The first electron miniband of an InAs/InP superlattice with four layers in 11.2 nm

At zero in-plane momentum, an electron's envelope u(z) has H = −(d/dz) p (d/dz) + V, with p = (38.1/m) meV nm² for a relative mass m. These model layers repeat without end:

layer | material | d (nm) | V (meV) | m
1 | InP | 3.5 | 600 | 0.08
2 | InAs | 3 | 0 | 0.023
3 | InP | 1.2 | 600 | 0.08
4 | InAs | 3.5 | 0 | 0.023

Enclose miniband 1 for all Bloch vectors, in meV.

All bounds are rounded outwards (lower ones down, upper ones up). Widths, gaps and percentages come from the printed bounds.

A free (Neumann) cut lets u jump, so it can only lower the levels. A hard (Dirichlet) one forces u = 0, and can only raise them. Neither leaves any dependence on the Bloch vector. Cutting all four interfaces leaves boxes with levels V + p(jπ/d)², from j = 0 if free and j = 1 if hard. Here p ≈ 476.25, 1657, 476.25, 1657 and pπ²/d² ≈ 384, 1817, 3264, 1335. Rounded outwards, the free levels start 0, 0 and the hard ones 984, 1335.

Cutting through the middles of layers 1 and 3 leaves two wells.

between layers | lowest free levels ≥ | lowest hard levels ≤
1 and 3 | 188.8 | 336.2
3 and 1 | 165.0, 812.7 | 286.5, 1394.6

Sorted, these put miniband 1 in [165.0, 286.5] and miniband 2 above 188.8, which doesn't separate them.

Each level is certified by a count. A layer's solution with end values u and w gives ⟨H − E⟩ = a(u² + w²) − 2buw, where q = √(|E − V|/p), a = pq cot qd and b = pq/sin qd (hyperbolic if E < V). Adding these forms gives an exact Schur complement, a cyclic matrix in which neighbouring interfaces couple by −b (the last by +b if u is antiperiodic). So the levels below E number Σ ⌊qd/π⌋, over layers with E > V, plus that matrix's negative pivots (Wittrick–Williams).

By Floquet theory the bottom of miniband 1 is the first periodic level. At E = 175, with p and q unrounded in the later columns:

layer | E − V | q | qd | a | b
1 | −425 | 0.9447 | 3.306 | 451.11 | 33.02
2 | 175 | 0.3250 | 0.975 | 364.97 | 650.46
3 | −425 | 0.9447 | 1.134 | 553.89 | 323.09
4 | 175 | 0.3250 | 1.138 | 249.02 | 593.21

From the interface before layer 1, the diagonal is 700.13, 816.08, 918.86, 802.91 and the corner entry −593.21. These rounded entries have pivots 700, 815, 399, 0.59, of the same signs as the exact ones, so the count is 0 + 0 = 0 and the bottom is above 175.

The top of miniband 1 is the first antiperiodic level. At E = 185.8:

layer | E − V | q | qd | a | b
1 | −414.2 | 0.9326 | 3.264 | 445.44 | 34.01
2 | 185.8 | 0.3349 | 1.005 | 352.53 | 657.31
3 | −414.2 | 0.9326 | 1.119 | 550.19 | 324.72
4 | 185.8 | 0.3349 | 1.172 | 233.66 | 601.98

From the interface before layer 1, the diagonal is 679.10, 797.97, 902.72, 783.85 and the corner entry 601.98. These rounded entries have pivots 679, 796, 360, −0.55, of the same signs as the exact ones, so the count is 0 + 1 = 1 and the top is below 185.8.

Bisecting on the same count gives the levels for each choice of cut:

cut at | bottom ≥ | top ≤ | excess over the last row's width | time
every interface | 0 | 984 | 9131% | –
every barrier | 165.0 | 286.5 | 1040% | 0.2 s
middle of layer 1 only | 174.95 | 185.90 | 2.7% | 64 ms on average
middle of layer 2 only | 162.6 | 219.7 | 436% | –
middle of layer 3 only | 168 | 275 | 904% | –
middle of layer 4 only | 163.9 | 250.8 | 715% | –
no cut | 175.07 | 185.73 | – | 57 ms

The free cut in layer 3 loses about 7.1 at the bottom. Adding γu² just after it and subtracting γu² just before it changes nothing in the uncut crystal, but makes the bound 173.02 at γ = 32, 175.07 at γ = 63 and 164.30 at γ = 130 meV nm. These γ are chosen from the uncut crystal's edge state, as about half, once and twice its p(du/dz)/u ≈ 63.2 there.

With no cut, the bottom is also at most 175.08 and the top at least 185.72, so the width lies in [10.64, 10.66]. Miniband 2 starts in [290.70, 290.71], so the gap above lies in [104.97, 104.99].